Lowest energy at 2 flux quanta per cell in a square lattice with plane group p4mm

A spinless charge in the infinite plane has H = (−i∇ − A)² + V, with

V = −0.1 C₁ + 0.2 C₂ + 0.05 C₃
C₁ = cos x + cos y
C₂ = cos x cos y
C₃ = cos 3x + cos 3y

Lengths are in units of a/2π and energies of (2πħ/a)²/2m, for a square of side a. Reciprocal vectors G = (h, j) have integer entries, and |G|² = h² + j². The field B = curl A is uniform, and B times the cell's area is 2π × 2. Bound the bottom E₀ of the spectrum.

Bounds are rounded outwards (lower ones down, upper ones up) unless marked ≈, and the factors exp(−X/2) and √(1 − exp(−X)) below are rounded up. Percentages come from the printed numbers.

The cell's area is 4π², so B ≈ 0.31830989, and without V the Landau levels are (2n + 1)B. Term by term V ≥ −(0.1×2 + 0.2×1 + 0.05×2) = −0.5, and subdividing the cell proves V ≥ v = −0.21. Hence E₀ ≥ B + v ≥ 0.1083. By the diamagnetic inequality, E₀ is also at least its value with no field, which plane waves put above −0.0135. To mix the two, let K = (−i∇ − A)² ≥ B and write H = 0.9K + (0.1K + V). The bracket is at least the bottom of −0.1∇² + V, which plane waves put above −0.0619. So E₀ ≥ 0.9B − 0.0619 ≥ 0.2245, better than either.

Let P project on the lowest Landau level. It turns a wave exp(iG·r) into exp(−X/2) times a unitary, with X = |G|²/2B. These are the waves of V and V²:

wave | G² | sum of coefficients' sizes ≤ | X | exp(−X/2) ≤
C₁ | 1 | 2 | 1.571 | 0.456
C₂ | 2 | 1 | 3.142 | 0.208
C₃ | 9 | 2 | 14.1 | 0.001
C₄ = cos 2x + cos 2y | 4 | 2 | 6.28 | 0.044
C₅ = cos 2x cos y + cos x cos 2y | 5 | 2 | 7.85 | 0.020
C₆ = cos 2x cos 2y | 8 | 1 | 12.6 | 0.002
C₇ = cos 3x cos y + cos x cos 3y | 10 | 2 | 15.7 | 0.001
C₈ = cos 4x + cos 4y | 16 | 2 | 25.1 | 0.001
C₉ = cos 4x cos y + cos x cos 4y | 17 | 2 | 26.7 | 0.001
C₁₀ = cos 3x cos 3y | 18 | 1 | 28.3 | 0.001
C₁₁ = cos 6x + cos 6y | 36 | 2 | 56.5 | 0.001

So ‖PVP‖ ≤ 0.2×0.456 + 0.2×0.208 + 0.1×0.001 = 0.1329. Each wave leaks out of the level with amplitude √(1 − exp(−X)), so the squared coupling to higher levels is at most (0.2×0.891 + 0.2×0.979 + 0.1×1)² ≤ 0.2247. It's also at most ‖PV²P‖, and
V² = 0.0225 − 0.02 C₁ + 0.02 C₂ + 0.01 C₄ − 0.01 C₅ + 0.01 C₆ − 0.01 C₇ − 0.005 C₈ + 0.01 C₉ + 0.005 C₁₀ + 0.00125 C₁₁
makes that at most 0.0225 + 0.04×0.456 + 0.02×0.208 + 0.02×0.044 + 0.02×0.02 + 0.01×0.002 + 0.02×0.001 + 0.01×0.001 + 0.02×0.001 + 0.005×0.001 + 0.0025×0.001 ≤ 0.0463. The two blocks of H are at least B − 0.1329 ≥ 0.18540 and 3B + v ≥ 0.74492. The 2×2 matrix with that diagonal and squared coupling 0.0463 gives E₀ ≥ 0.1122, which is no improvement. From above, the level's Gaussian state damps each wave by exp(−X). Centred at (0, 0)π, where C₁ ≈ 2.00, C₂ ≈ 1.00 and C₃ ≈ 2.00, it gives E₀ ≤ 0.2854.

The unitaries for (1, 0) and (0, 1) commute up to exp(±2πi × 1/2), so they reduce to 2×2 clock and shift matrices, times phases exp(iθ₁) and exp(iθ₂). Now let P keep N levels. At each θ, Ritz's method gives an upper bound. Any E < (2N + 1)B + v is a lower one if no eigenvalue falls below it on subtracting [PV²P − (PVP)²]/[(2N + 1)B + v − E] (Schur). The best state's energy is stationary in θ, so a grid of half-spacing δ misses it by at most ½Σ|V(G)|(|h| + |j|)²δ² ≈ 0.950δ², an allowance that the lower bounds include.

N | (2N + 1)B + v | E₀ ≥ | E₀ ≤ | width/(B − E₀) | allowance for θ | time
1 | 0.74 | 0.2406 | 0.2539 | 20% | 8.9×10⁻⁵ | 2.8 s
2 | 1.38 | 0.2479 | 0.2539 | 9.1% | 8.9×10⁻⁵ | 1.3 s
4 | 2.65 | 0.2509 | 0.2536 | 4.1% | 9.9×10⁻⁶ | 1.5 s
8 | 5.20 | 0.25197 | 0.25251 | 0.82% | 9.9×10⁻⁶ | 1.4 s
32 | 20.48 | 0.2521902 | 0.2522002 | 0.015% | 9.9×10⁻⁶ | 5.9 s

So 0.2521902 ≤ E₀ ≤ 0.2522002, and the lattice lowers the energy by between 0.0661096 and 0.0661197. The lowest level's upper bound alone finds 97% of the proved 0.0661096. At other fields:

flux quanta | B | E₀ | B − E₀
0 | 0 | [−0.0135, −0.0134] | [0.0134, 0.0135]
1 | 0.15915 | [0.1054, 0.1059] | [0.0532, 0.0538]
2 | 0.31830989 | [0.2521902, 0.2522002] | [0.0661096, 0.0661197]
4 | 0.63662 | [0.5520, 0.5523] | [0.0843, 0.0847]